Spectral gap of a quantum graph with eleven vertices and 19 wires

The wires are AD, BE, CE, CF, CI, DG, DH, EH, FI, GH of length 1; AF, AG, BH, BI, GJ, JK of length 2; AB, AC, IJ of length 3. The Hamiltonian is −d²/dx², with ψ continuous and outgoing slopes that add up to zero at each vertex, so λ₁ = 0. Bound the gap λ₂. How far does it rise when two vertices are merged?

Bounds are rounded outwards (lower ones down, upper ones up). Percentages and ratios come from the printed bounds.

Cutting JK disconnects the graph, so rearrangement compares it only with an interval of the same length 31 (Nicaise): λ₂ ≥ π²/961 ≥ 0.0102.

From above, take ψ linear on each wire, with A = −2, B = −2, C = −2, D = −1, E = −2, F = −2, G = 0, H = −1, I = −1, J = 7, K = 11.

wire | ℓ | ∫ψ′² | ∫ψ | ∫ψ²
AB | 3 | 0 | −6 | 12
AC | 3 | 0 | −6 | 12
AD | 1 | 1 | −3/2 | 7/3
AF | 2 | 0 | −4 | 8
AG | 2 | 2 | −2 | 8/3
BE | 1 | 0 | −2 | 4
BH | 2 | 1/2 | −3 | 14/3
BI | 2 | 1/2 | −3 | 14/3
CE | 1 | 0 | −2 | 4
CF | 1 | 0 | −2 | 4
CI | 1 | 1 | −3/2 | 7/3
DG | 1 | 1 | −1/2 | 1/3
DH | 1 | 0 | −1 | 1
EH | 1 | 1 | −3/2 | 7/3
FI | 1 | 1 | −3/2 | 7/3
GH | 1 | 1 | −1/2 | 1/3
GJ | 2 | 49/2 | 7 | 98/3
IJ | 3 | 64/3 | 9 | 43
JK | 2 | 8 | 18 | 494/3
all | 31 | 377/6 | −4 | 922/3

With its mean removed, λ₂ ≤ (377/6)/(922/3 − (−4)²/31) = 11687/57068 ≤ 0.2048.

On all such functions, ∫ψ′² − 0.18∫ψ² has the diagonal (2.007, 1.853, 2.973, 2.82, 2.82, 2.26, 2.64, 3.2, 2.413, 0.9133, 0.38) and the off-diagonals −1.03 for ℓ = 1, −0.56 for ℓ = 2 and −0.4233 for ℓ = 3. Of its pivots 2.01, 1.76, 2.88, 2.25, 1.79, 1.40, 1.44, −2.36, 2.89, 0.961, 0.054, one is negative, so these functions' gap exceeds 0.18. The rest of a general ψ vanishes at the vertices, adds its energy without a cross term, and costs at least π²/9. By Cauchy–Schwarz, 1/λ₂ ≤ 1/0.18 + 9/π², so λ₂ ≥ 0.1546. Dividing the wires into equal elements, the same two arguments give:

length | nodes | lower | upper | width/upper | time
1 | 23 | 0.1869 | 0.1907 | 2.0% | 2 ms
1/2 | 54 | 0.18749 | 0.18840 | 0.48% | 4 ms
1/4 | 116 | 0.18761 | 0.18784 | 0.12% | 10 ms
1/8 | 240 | 0.187645 | 0.187702 | 0.030% | 60 ms

On a wire of length ℓ, a solution of energy k² is fixed by its end values, which allows an exact count. The number of levels below k² is Σ⌊kℓ/π⌋ plus the number of negative Gaussian pivots of the vertex matrix with diagonal Σ cot kℓ and off-diagonals −1/sin kℓ.

Here every kℓ is below π, so only the pivots count.

k | pivots, A to K | count
0.43319 | 4.42, 3.90, 6.51, 5.07, 3.98, 2.97, 2.84, −9.56, 5.72, 2.03, 1.6×10⁻⁵ | 1
0.4332 | 4.42, 3.90, 6.51, 5.07, 3.98, 2.97, 2.84, −9.56, 5.72, 2.03, −4.4×10⁻⁵ | 2

The count alone gives 0.1876535 ≤ λ₂ ≤ 0.1876623, and its lower bound is 18 times the first one.

Merging is one constraint, so the new gap lies between λ₂ and λ₃. The same count gives λ₃ ≤ 0.4102, and is repeated for eight of the 55 pairs, starting where the trial ψ differs most.

merged | trial ψ at its vertices | new λ₂ ≥ | new λ₂ ≤ | change of midpoint
A with K | −2, 11 | 0.38604 | 0.38605 | +106%
I with K | −1, 11 | 0.30939 | 0.30940 | +65%
D with J | −1, 7 | 0.33042 | 0.33043 | +76%
C with G | −2, 0 | 0.19409 | 0.19410 | +3.4%
B with H | −2, −1 | 0.18993 | 0.18994 | +1.2%
D with G | −1, 0 | 0.19626 | 0.19627 | +4.6%
A with B | −2, −2 | 0.18780 | 0.18781 | +0.08%
C with E | −2, −2 | 0.18779 | 0.18780 | +0.07%

Among these, the largest rise is 106%, for A with K.